Bound states of a waveguide junction with four leads

· · A · ·
· B C D →
← E · ↓ ·
· ↓ · · ·

The lettered columns are 4, 5 and 4 wide, and the rows, from the top, 5, 3 and 4 high. Each arrow continues its row or column to infinity. With hard walls, bound the eigenvalues λₙ of −∇² below the continuum.

Bounds are rounded outwards (lower ones down, upper ones up). Gaps and binding energies come from the printed numbers.

The leads are 3 and 4 wide, so the continuum's edge is π²/16 = 0.6168503. Cutting off the leads and separating these pieces, with Neumann conditions on all sides that aren't entirely wall, can only lower any level that lies below the edge:

piece | size | hard on | levels/π²
A | 5×5 | left, right, top | (1/5)² + (1/10)² = 1/20; too high: (1/5)² + (3/10)² = 13/100
B | 4×3 | left, top | (1/8)² + (1/6)² = 25/576; too high: (3/8)² + (1/6)² = 97/576
C | 5×3 | bottom | 0 + (1/6)² = 1/36; too high: (1/5)² + (1/6)² = 61/900
D | 4×3 | top | 0 + (1/6)² = 1/36; too high: (1/4)² + (1/6)² = 13/144
E | 4×4 | right | (1/8)² + 0 = 1/64; too high: (1/8)² + (1/4)² = 5/64

With five values below 1/16, at most five levels lie there. Hard walls around AC (5×8, with 89/1600) prove at least one.

Cut each lead off. A hard wall at the cut raises the levels. A Robin wall with the coefficient κ = √(t − ε), where t is that lead's threshold, can only lower any level that lies below the energy ε. With ε at the edge, finite elements (Lehmann–Goerisch from below, Ritz from above) bracket the count:

lead kept, in widths | Robin levels ≥ | hard levels ≤ | count | time
0 | 0.2522, 0.4807, 0.5666, 0.7956 | 0.5002, 0.7426 | 1 to 3 | 0.3 s
1/2 | 0.4623, 0.4985, 0.6174 | 0.4942, 0.5490, 0.7751 | 2 | 0.5 s
3/2 | 0.4836, 0.5063, 0.6171 | 0.4857, 0.5092, 0.6550 | 2 | 0.3 s

Putting ε at each level gives the lower bounds below, and trial tails that decay at the rate κ give the upper ones. Binding is the edge minus the upper bound.

n | widest lead's κ | lower | upper | binding/edge | gap/binding
1 | 0.3634 | 0.484679 | 0.484690 | 21.4% | 0.0083%
2 | 0.3304 | 0.507631 | 0.507642 | 17.7% | 0.010%

So exactly two levels lie below the edge. The maps give the trial probabilities in percent (uncertified), with the sign of ψ, or ± where both signs matter.

n = 1, with 15% in the leads:
 · 25  ·
 8 19  1
32  ·  ·

n = 2, with 17% in the leads:
  · +32   ·
 −2 +18  +2
−29   ·   ·